Boundary terms in a cluster bound for the two-orbital Hubbard model on the tetrahelix at n = 7/3

Spin-½ electrons move on an infinite one-dimensional lattice. Each site i also has a second orbital, labelled i′. The bonds are of three types:
  α (first neighbours): j–(j+1), with t = 1, t′ = 1
  β (second neighbours): j–(j+2), with t = 0.25, t′ = 0.25
  γ (third neighbours): j–(j+3), with t = 1, t′ = 1
Each site has six bonds.

  H = Σ_bonds [−t T_ij − t′ T_i′j′] + Σ_sites [U d_i + U₂ d_i′ + U′ n_i n_i′],

with T_ij = Σ_σ (c†_iσ c_jσ + h.c.), n_i = n_i↑ + n_i↓ and d_i = n_i↑ n_i↓. Here U = 2, U₂ = 2 and U′ = 2. There are n = 7/3 electrons per site, and e is the ground-state energy per site.

Take the cluster 0 1 3, with sites numbered 1 to 3 in that order. Which equalities between the means of equivalent operators raise its lower bound on e most, starting from equal weights?

Bounds are rounded outwards (lower ones down, upper ones up). Gaps and percentages come from the printed numbers.

Averaging a ground state over the lattice's symmetries keeps its energy and gives equivalent terms equal means. So if a cluster operator h has the same total coefficient, for each type of term, as one cell of H − μ Σ (n_i + n_i′), then e − (7/3)μ = ⟨h⟩, which is at least the lowest level λ of h over all sectors of particle number and Sᶻ. Each bound has its own best μ, and a cluster's means refer to a mixture of the lowest states of h with the right density. The cluster has the bonds α 12, β 23, γ 13. Equal weights give
  h = −(T_12 + T_13 + T_1′2′ + T_1′3′) − 0.25(T_23 + T_2′3′) + (2/3)(d_1 + d_1′ + d_2 + d_2′ + d_3 + d_3′) + (2/3)(n_1 n_1′ + n_2 n_2′ + n_3 n_3′) − μ[(1/3)(n_1 + n_1′ + n_2 + n_2′ + n_3 + n_3′)],
and e ≥ −1.5219 at μ ≈ 5.16. The largest sector has 400 states. Some of the means that should agree are (uncertified)
  d_1 0.231, d_2 0.511, d_3 0.511;
  d_1′ 0.245, d_2′ 0.198, d_3′ 0.198;
  n_1 n_1′ 0.951, n_2 n_2′ 1.419, n_3 n_3′ 1.419;
  n_1 0.994, n_2 1.454, n_3 1.454.

Upper bounds come from trial states. Uncorrelated sites, filled at random so as to minimize just the on-site terms, have energy 10/3. A Hartree–Fock state with no appreciable local spins and about equal densities on all sites gives e ≤ 1.0963. Matrix-product states of bond dimension 16, 40 and 100 give e ≤ 1.6918, 1.5371 and 1.4352. A gap is the distance from a lower bound to 1.0963, relative to the energy 10/3 − 1.0963 ≈ 2.2370 gained over the uncorrelated sites.

If operators F and G are equivalent in the lattice, a multiple of F − G may be added to h, and the best one forces ⟨F⟩ = ⟨G⟩. For the five types of operator whose means disagree most, among simple ones on up to three orbitals, imposing just the most violated relation gives
  n_2 T_1′2′ − n_1 T_1′2′, with mean 0.656: e ≥ −1.5219;
  n_3 T_1′3′ − n_1 T_1′3′, with mean 0.656: e ≥ −1.5219;
  n_2 n_2′ − n_1 n_1′, with mean 0.468: e ≥ −1.4732;
  n_1′ n_3 − n_1 n_3′, with mean 0.463: e ≥ −1.5219;
  n_1′ n_2 − n_1 n_2′, with mean 0.463: e ≥ −1.5219.
Each step below makes such trials and keeps the best, reoptimizing all coefficients. An arrow is a translation, and ~ another symmetry.
step | F | G | their sites | ⟨F⟩, ⟨G⟩ before | both after | lower bound | its rise as a share of the starting gap
1 | n_2 n_2′ | n_1 n_1′ | 1 → 0 | 1.419, 0.951 | 1.137 | −1.4732 | 1.9%
2 | n_3′ T_11′ | n_1′ T_33′ | 3 0 ~ 0 3 | 0.047, −0.572 | 0.000 | −1.4732 | 0%
3 | n_3 n_3′ | n_1 n_1′ | 3 → 0 | 1.470, 1.137 | 1.241 | −1.4477 | 1.0%
4 | n_3 T_1′3′ | n_1 T_1′3′ | 3 0 ~ 0 3 | 1.677, 1.562 | 1.575 | −1.4477 | 0%
5 | n_3′ T_13 | n_1′ T_13 | 3 0 ~ 0 3 | 1.778, 1.548 | 1.615 | −1.4357 | 0.5%
6 | n_2 T_1′2′ | n_1 T_1′2′ | 1 0 ~ 0 1 | 1.684, 1.538 | 1.497 | −1.4333 | 0.1%
7 | n_2′ T_12 | n_1′ T_12 | 1 0 ~ 0 1 | 1.851, 1.592 | 1.603 | −1.4162 | 0.7%
8 | d_1 d_1′ | d_2 d_2′ | 0 → 1 | 0.076, 0.038 | 0.066 | −1.3832 | 1.3%
9 | n_1 d_1′ | n_3 d_3′ | 0 → 3 | 0.312, 0.274 | 0.309 | −1.3794 | 0.1%

At step 8 the largest mismatch, 0.049 between n_1 d_1′ and n_2 d_2′, would have gained 0.0082, against 0.0330 for the one kept. Steps 2, 4, 5, 6, 7, 8 and 9 bring in operators that h did not contain. Rounded to three decimals, which removes step 2, the final certificate, at μ = 5.12, adds to h
  0.15(n_2 n_2′ − n_1 n_1′) + 0.113(n_3 n_3′ − n_1 n_1′) + 0.114(n_3 T_1′3′ − n_1 T_1′3′) + 0.165(n_3′ T_13 − n_1′ T_13) + 0.141(n_2 T_1′2′ − n_1 T_1′2′) + 0.169(n_2′ T_12 − n_1′ T_12) + 1.308(d_1 d_1′ − d_2 d_2′) + 0.211(n_1 d_1′ − n_3 d_3′).
With 0, 1, 2, … electrons the lowest levels are about 0.00, −3.25, −6.43, −9.39, −12.14, −12.87, −13.326, −13.326, −13.326, −12.72, −11.89, −10.71, −8.48. The proved minimum gives e ≥ −13.3263 + 5.12 × 7/3 ≥ −1.3797. A separate certificate, not shown, has less rounded coefficients, and its own minimum over all particle numbers gives −1.3794.

Optimizing the weights of H's terms imposes 10 relations and gives −1.3416. Whole families (on any orbitals, primed or not), with S_i the spin at i, P_ij = c†_i↑ c†_i↓ c_j↓ c_j↑ + h.c., X_ij = Σ_σ (c†_iσ c_jσ + h.c.) n_i,−σ, Y_ij = Σ_σ (c†_iσ c_jσ + h.c.)(n_i,−σ − n_j,−σ)², S_ij = ½ c†_i σ c_j + h.c. (σ being the Pauli matrices) and R_kij = c†_k↑ c†_k↓ (c_i↓ c_j↑ + c_j↓ c_i↑) + h.c., add to that:
family | more relations | lower bound | share of that gap closed
+ n_k T_ij | 18 | −1.3361 | 0.2%
+ n_i d_j | 16 | −1.3364 | 0.2%
+ d_k T_ij | 18 | −1.3364 | 0.2%
+ n_k S_i·S_j | 18 | −1.3369 | 0.2%
+ d_k S_i·S_j | 18 | −1.3386 | 0.1%
+ X_ij | 16 | −1.3388 | 0.1%
+ d_i d_j | 5 | −1.3392 | 0.1%
+ n_k n_i n_j | 6 | −1.3400 | 0.1%
+ the families on up to two orbitals together | 60 | −1.3363 | 0.2%
The single families' largest mismatches at the optimized weights are n_1 T_1′2′ 1.615 against n_2 T_1′2′ 1.587; n_1 d_2 0.240 against n_2 d_1 0.236; d_1 T_1′3′ 0.440 against d_3 T_1′3′ 0.425; n_2′ S_1·S_2 −0.236 against n_1′ S_1·S_2 −0.246; d_2 S_1′·S_2′ −0.063 against d_1 S_1′·S_2′ −0.068; X_12 0.808 against X_21 0.794; d_1 d_1′ 0.062 against d_2 d_2′ 0.056; n_1 n_2 n_2′ 1.275 against n_1 n_1′ n_2 1.270.
The families T_ij, n_i n_j, S_i·S_j, P_ij, Y_ij, S_k·S_ij and R_kij, with 59 relations in all, gain next to nothing alone and have no row.

The gap 2.4326 of the bound −1.3363 splits among the terms of H by the difference of their uncertified means:
term | coefficient per site | mean in the bound | in the best trial state | part of the gap
d_i | 2 | 0.3158 | 0.3403 | 0.0490
d_i′ | 2 | 0.3158 | 0.3403 | 0.0490
n_i n_i′ | 2 | 1.2581 | 1.3611 | 0.2060
T_ij on α bonds | −1 | 1.3614 | 0.5033 | 0.8581
T_i′j′ on α bonds | −1 | 1.3614 | 0.5033 | 0.8581
T_ij on β bonds | −0.25 | −0.6597 | −0.0394 | −0.1551
T_i′j′ on β bonds | −0.25 | −0.6596 | −0.0394 | −0.1551
T_ij on γ bonds | −1 | 1.3614 | 1.0001 | 0.3613
T_i′j′ on γ bonds | −1 | 1.3614 | 1.0001 | 0.3613

Result: −1.3361 ≤ e ≤ 1.0963, a gap of 109%. The lower bound comes from adding the family n_k T_ij, by a separate certificate that is not shown.